Free energy of non-touching loops on the square lattice

Each edge of the infinite square lattice is empty (0) or carries a bond (1). A vertex has Boltzmann weight 3 with no bond; 1 with two bonds in line or two bonds at a right angle; and is otherwise forbidden. Bound κ = lim Z^(1/N), where Z sums these weights on a rectangle of N vertices, with the outgoing edges free. The free energy per vertex is −kT ln κ.

Bounds are rounded outwards (lower ones down, upper ones up), and the gaps between them come from the printed numbers.

Let λₙ and μₙ be the growth factors of Z per row on an open strip and on a cylinder, with rows of n vertices. Building Z column by column instead uses a matrix S that is symmetric, because the weights are mirror symmetric. Rayleigh's principle for S, with half of a strip as trial vector, gives κ^(n−m) ≥ λₙ/λₘ for even m < n, and tr Sⁿ gives κⁿ ≤ μₙ for even n (Calkin–Wilf).

Each growth factor is the top eigenvalue of a transfer matrix T, in which a row stands for the n edges that lead to the next. Rows equivalent under spatial symmetry form one class. Entry (i, j) sums the weights of all rows of class j that can follow one of class i. Rows that are forbidden, or that nothing can follow, are left out.

With no vertices a row is one free edge, so λ₀ = 2.
Strip of 1, on 0, 1: T = [4 2; 2 1], so λ₁ = 5.
Strip of 2, on 00, 01, 11: T = [10 8 2; 4 5 1; 2 2 1] has the characteristic factor x³ − 16x² + 27x − 10, so λ₂ ≈ 14.141.
Cylinder of 2, joined both ways round, on 00, 01, 11: T = [10 0 2; 0 5 0; 2 0 1] has the characteristic factor x² − 11x + 6, so μ₂ = (11 + √97)/2 ≈ 10.424.
Strip of 3, on 000, 001, 010, 011, 101, 111: T = [28 20 6 8 4 2; 10 13 4 3 3 1; 6 8 9 6 2 1; 4 3 3 4 1 1; 4 6 2 2 3 0; 2 2 1 2 0 1] maps (45, 20, 15, 8, 9, 4) to (1858, 825, 635, 330, 373, 165), so 825/20 ≤ λ₃ ≤ 635/15. Numerically, λ₃ ≈ 41.355.
Cylinder of 3, on 000, 001, 011, 111: T = [28 0 12 0; 0 17 0 1; 4 0 5 0; 0 3 0 1] has the characteristic factor x² − 33x + 92, so μ₃ = (33 + √721)/2 ≈ 29.926.
Strip of 4, on 0000, 0001, 0010, 0011, 0101, 0110, 0111, 1001, 1011, 1111: T = [82 56 24 20 12 10 8 10 8 2; 28 37 16 5 7 4 5 9 4 1; 12 16 37 13 13 3 4 4 5 1; 10 5 13 11 6 1 2 1 4 1; 6 7 13 6 11 3 1 3 4 0; 10 8 6 2 6 9 6 2 2 1; 4 5 4 2 1 3 4 1 1 1; 10 18 8 2 6 2 2 9 0 1; 4 4 5 4 4 1 1 0 4 0; 2 2 2 2 0 1 2 1 0 1] maps (114, 50, 33, 18, 15, 17, 8, 22, 8, 4) to (14006, 6107, 4033, 2198, 1893, 2129, 1006, 2682, 1010, 489), so 2682/22 ≤ λ₄ ≤ 1010/8. Numerically, λ₄ ≈ 122.73.
Cylinder of 4, on 0000, 0001, 0011, 0101, 0111, 1111: T = [82 0 40 12 0 2; 0 53 0 0 9 0; 10 0 13 6 0 1; 6 0 12 11 0 0; 0 9 0 0 5 0; 2 0 4 0 0 1] has the characteristic factor x⁴ − 107x³ + 1665x² − 4625x + 946, so μ₄ ≈ 88.844.

Each eigenvalue lies between a Rayleigh quotient and the largest ratio (Tv)ᵢ/vᵢ of a positive vector (Collatz–Wielandt), and what follows uses those enclosures unrounded, or the exact values. The table skips some odd n, takes the best m, and gives the least gap so far in ln κ over the estimated entropy, Δ ≈ 0.096 per vertex.
n | m | κ ≥ | κ ≤ | gap/Δ | time
1 | 0 | 2.5000 | – | – | <0.01 s
2 | 0 | 2.6590 | 3.2287 | 202% | <0.01 s
3 | 2 | 2.9245 | – | 103% | <0.01 s
4 | 2 | 2.9460 | 3.0702 | 43% | <0.01 s
5 | 4 | 2.9931 | – | 26% | <0.01 s
6 | 4 | 3.0015 | 3.0523 | 17% | <0.01 s
8 | 6 | 3.0256 | 3.0486 | 7.9% | <0.01 s
10 | 8 | 3.0372 | 3.0477 | 3.6% | 0.01 s
12 | 10 | 3.0426 | 3.0474 | 1.6% | 0.04 s
14 | 12 | 3.0452 | 3.0473 | 0.72% | 0.1 s
16 | 14 | 3.04632 | 3.04721 | 0.30% | 0.5 s

The trial vector may also weight the states 0, 1 along each side of the strip: (1, 0) lifts √(λ₂/λ₀) from 2.6590 to 3.0204, and (1, 0) lifts √(λ₄/λ₂) from 2.94607 to 3.04641.

Altogether 3.04641 ≤ κ ≤ 3.04721, so 1.11396 ≤ ln κ ≤ 1.11423. With all weights raised to the powers 1 ∓ 0.05, μ₁₆ gives κ ≤ 2.89724 and κ ≤ 3.20832. As ln κ is convex in that power, chords to κ ≥ 3.04641 bound its slope, the mean log weight per vertex: 1.004 ≤ ⟨ln w⟩ ≤ 1.036. So the entropy has 0.077 ≤ ln κ − ⟨ln w⟩ ≤ 0.111.